Forces and potentials from energy bounds for ¹Σ⁺ and ³Σ⁺ in NeF¹⁷⁺ at R = 0.8 bohr

Two electrons move in the continuum around fixed nuclei: Ne and F are a distance R apart, where R = 0.8. In atomic units Ĥ = h₁ + h₂ + 1/r₁₂, with h = −∇²/2 − 10/r_Ne − 9/r_F. Energies omit the nuclear repulsion, 90/0.8 = 112.5. The point group is C∞v, of whose rotations about the z axis only multiples of 45° are used to sort the states. In each of the sectors ¹Σ⁺ (totally symmetric) and ³Σ⁺, the levels are E₀ ≤ E₁ ≤ …, with each multiplet counted once. What does an enclosure of E₀ prove about the exact state?

Bounds are rounded outwards (lower ones and ρ down, upper ones up), and the factor 2λ + 2c − s is rounded up. Relative widths come from the printed numbers.

Certified lower bounds on the levels of h include −61.343 (1σ), −53.112 (2σ), −27.388 (3σ) and −20.885 (4σ). Their sums bound the levels of Ĥ, as the repulsion is positive. Bazley's projection, 1/r₁₂ ≥ (Q r₁₂ Q)⁻¹ with Q spanned by the pairs of 25 orbitals, restores part of it:

sector | some low configurations without repulsion | Bazley's E₀ ≥ | Bazley's E₁ ≥
¹Σ⁺ | (1σ)² −122.686, 1σ 2σ −114.455, (2σ)² −106.224 | −117.311 | −113.153
³Σ⁺ | 1σ 2σ −114.455, 1σ 3σ −88.731, 1σ 4σ −82.228 | −113.179 | −86.660

A normalized ψ of K correlated Gaussians has λ = ⟨Ĥ⟩ and r = (Ĥ − λ)ψ. Even with half its kinetic energy, h is certified to stay above −128. So with T the electrons' kinetic energy and any s > 0, Ĥ + c ≥ (T + s)/2 for c = 256 + s/2. Given ρ ≤ E₁ and μ ≥ ⟨r|(Ĥ + c)⁻¹|r⟩, the weighted Temple inequality bounds λ − E₀ by ε = μ(ρ + c)/(ρ − λ). Where Bazley's bound on E₀ is closer, ε is the distance to that. The part χ of ψ orthogonal to the exact state lies above ρ and has ⟨χ|Ĥ − E₀|χ⟩ ≤ ε, so ‖χ‖² ≤ b = ε/(ρ − λ) and ⟨χ|T|χ⟩ ≤ τ = 2ε + (2λ + 2c − s)b. By hydrogen's inequality ⟨χ|1/r|χ⟩ ≤ ‖χ‖‖∇χ‖, its 1/r₁₂ is at most √(bτ), and its Σ1/r over both electrons twice that. For an operator A ≥ 0, √⟨A⟩ obeys the triangle inequality, so the exact mean lies between the two values (√⟨ψ|A|ψ⟩ ± √⟨χ|A|χ⟩)², once the larger is divided by 1 − b. Each step is rounded outwards, with μ covering the rounding of λ, and each ± has one more unit in its last digit for the rounding of the root before it.

¹Σ⁺ has ρ = −113.16, s = 50 and c = 281. Some smaller bases give:

K | λ | μ | ε | b | τ | √(T in ψ) ± √τ | exact T
32 | −116.553 | 0.00737 | 0.365 | 0.108 | 30.9 | 9.65 ± 5.57 | [16, 260]
64 | −116.5565 | 0.000451 | 0.0223 | 0.00657 | 1.88 | 9.65 ± 1.39 | [68, 123]

At K = 128 (13 s), λ = −116.55669 and μ = 2.85×10⁻⁵. Rounding up, ε = 0.00141, b = 0.00141/3.39669 = 0.000416, τ = 2·0.00141 + 278.89·0.000416 = 0.119 and √(bτ) = 0.00704.

A | mean in ψ | its root ± √(bound in χ) | exact mean | relative width
T | 93.1506 | 9.651 ± 0.346 | [86, 100] | 15%
1/r₁₂ | 5.85540 | 2.4198 ± 0.0841 | [5.45, 6.28] | 14%
Σ1/r_Ne | 19.2100 | 4.383 ± 0.120 | [18.1, 20.3] | 11%
Σ1/r_F | 2.6070 | 1.615 ± 0.120 | [2.23, 3.02] | 30%

³Σ⁺ has ρ = −86.66, s = 50 and c = 281. Some smaller bases give:

K | λ | μ | ε | b | τ | √(T in ψ) ± √τ | exact T
16 | −113.073 | 0.0861 | 0.106 | 0.00402 | 1.37 | 9.50 ± 1.19 | [69, 115]
32 | −113.1044 | 0.00677 | 0.0498 | 0.00189 | 0.640 | 9.499 ± 0.801 | [75, 107]
64 | −113.10719 | 0.000475 | 0.00350 | 0.000133 | 0.0451 | 9.499 ± 0.214 | [86.2, 94.4]

At K = 128 (13 s), λ = −113.107365 and μ = 3.49×10⁻⁵. Rounding up, ε = 0.000257, b = 0.000257/26.447365 = 9.72×10⁻⁶, τ = 2·0.000257 + 285.79·9.72×10⁻⁶ = 0.00330 and √(bτ) = 0.000180.

A | mean in ψ | its root ± √(bound in χ) | exact mean | relative width
T | 90.23535 | 9.4992 ± 0.0576 | [89.1, 91.4] | 2.5%
1/r₁₂ | 1.27706 | 1.1301 ± 0.0136 | [1.246, 1.309] | 4.9%
Σ1/r_Ne | 11.25600 | 3.3550 ± 0.0191 | [11.12, 11.39] | 2.4%
Σ1/r_F | 10.22886 | 3.1983 ± 0.0191 | [10.10, 10.36] | 2.5%

The total energy E is E₀ ∈ [λ − ε, λ] plus the centres' own 112.5. The virial theorem gives the force on a uniform stretch, −R dE/dR = E + ⟨T⟩:

state | E | E + ⟨T⟩ | dE/dR | the frame tends to
¹Σ⁺ | [−4.0581, −4.0566] | [81.9419, 95.9434] | [−120, −102] | expand
³Σ⁺ | [−0.6077, −0.6073] | [88.4923, 90.7927] | [−113.5, −110.6] | expand

The exact means are ordered (with overlapping ones in braces) as follows.
T: {¹Σ⁺, ³Σ⁺}
1/r₁₂: ³Σ⁺ < ¹Σ⁺
Σ1/r_Ne: ³Σ⁺ < ¹Σ⁺
Σ1/r_F: ¹Σ⁺ < ³Σ⁺